Local energies for the transverse-field Ising model on a tree of five sites

The bonds ⟨ij⟩ are 1–2, 2–3, 2–4, 4–5. With Pauli matrices, H = Σ J ZᵢZⱼ − Σ h Xᵢ. Enclose the lowest eigenvalue E₀ for
  J = −1; h = 2 on site 4, 4 on sites 1, 3 and 1 elsewhere

Bounds are rounded outwards (lower ones down, upper ones up). Percentages come from the rounded numbers as printed.

No off-diagonal element is positive, so by Perron–Frobenius some ground state is nonnegative and has every symmetry. Up to the site permutation (1 3), and flipping all spins, the amplitudes (with their weights) are ψ₁ on ↑↑↑↑↑ (2), ψ₂ on ↓↑↑↑↑ (4), ψ₃ on ↑↓↑↑↑ (2), ψ₄ on ↑↑↑↓↑ (2), ψ₅ on ↑↑↑↑↓ (2), ψ₆ on ↓↓↑↑↑ (4), ψ₇ on ↓↑↓↑↑ (2), ψ₈ on ↓↑↑↓↑ (4), ψ₉ on ↓↑↑↑↓ (4), ψ₁₀ on ↑↓↑↓↑ (2), ψ₁₁ on ↑↓↑↑↓ (2), ψ₁₂ on ↑↑↑↓↓ (2). The weight w counts the configurations that share an amplitude. H is symmetric for the squared norm Σ wψ², and ⟨H⟩ = Σ wψ(Hψ)/Σ wψ². On the amplitudes, H acts as
  (Hψ)₁ = −4ψ₁ − 8ψ₂ − ψ₃ − 2ψ₄ − ψ₅
  (Hψ)₂ = −4ψ₁ − 2ψ₂ − ψ₆ − 4ψ₇ − 2ψ₈ − ψ₉
  (Hψ)₃ = −ψ₁ + 2ψ₃ − 8ψ₆ − 2ψ₁₀ − ψ₁₁
  (Hψ)₄ = −2ψ₁ − 8ψ₈ − ψ₁₀ − ψ₁₂
  (Hψ)₅ = −ψ₁ − 2ψ₅ − 8ψ₉ − ψ₁₁ − 2ψ₁₂
  (Hψ)₆ = −ψ₂ − 4ψ₃ − ψ₈ − 2ψ₉ − 4ψ₁₂
  (Hψ)₇ = −8ψ₂ − ψ₁₀ − 2ψ₁₁ − ψ₁₂
  (Hψ)₈ = −2ψ₂ − 4ψ₄ − ψ₆ + 2ψ₈ − ψ₉ − 4ψ₁₁
  (Hψ)₉ = −ψ₂ − 4ψ₅ − 2ψ₆ − ψ₈ − 4ψ₁₀
  (Hψ)₁₀ = −2ψ₃ − ψ₄ − ψ₇ − 8ψ₉ + 2ψ₁₀
  (Hψ)₁₁ = −ψ₃ − ψ₅ − 2ψ₇ − 8ψ₈ + 4ψ₁₁
  (Hψ)₁₂ = −ψ₄ − 2ψ₅ − 8ψ₆ − ψ₇ − 2ψ₁₂
The row sums are −16, −14, −10, −12, −14, −12, −12, −10, −12, −10, −8, −14, so E₀ ≥ −16 (Gershgorin).

For any positive ψ, the lowest level is a weighted average of the entry-by-entry ratios Hψ/ψ, as the overlap of ψ with that nonnegative ground state shows. So the least ratio is a lower bound (Barta), while ⟨H⟩ is an upper bound. ψ = (6, 5, 4, 4, 5, 4, 5, 3, 4, 4, 3, 5) gives Hψ = (−81, −68, −41, −45, −61, −52, −55, −40, −52, −41, −31, −61), with ratios of about −13.5, −13.6, −10.25, −11.25, −12.2, −13, −11, −13.33, −13, −10.25, −10.33, −12.2. The least gives E₀ ≥ −68/5 = −13.6, and ⟨H⟩ = (−972 − 1360 − 328 − 360 − 610 − 832 − 550 − 480 − 832 − 328 − 186 − 610)/(72 + 100 + 32 + 32 + 50 + 64 + 50 + 36 + 64 + 32 + 18 + 50) = −931/75 ≤ −12.4133.

ψ = (20, 16, 10, 11, 14, 11, 13, 9, 11, 9, 8, 13) gives Hψ = (−254, −204, −114, −134, −170, −139, −166, −112, −139, −114, −90, −166), with ratios of about −12.7, −12.75, −11.4, −12.18, −12.14, −12.64, −12.77, −12.44, −12.64, −12.67, −11.25, −12.77. The least gives E₀ ≥ −166/13 ≥ −12.7693, and ⟨H⟩ = (−10160 − 13056 − 2280 − 2948 − 4760 − 6116 − 4316 − 4032 − 6116 − 2052 − 1440 − 4316)/(800 + 1024 + 200 + 242 + 392 + 484 + 338 + 324 + 484 + 162 + 128 + 338) ≤ −12.5288.

Hence −12.7693 ≤ E₀ ≤ −12.5288, a gap of 2.8% of the trial energy's depth below the best unsymmetrized configuration (at −4). Numerically (uncertified) E₀ ≈ −12.5422, so the lower bound has 94% of the slack.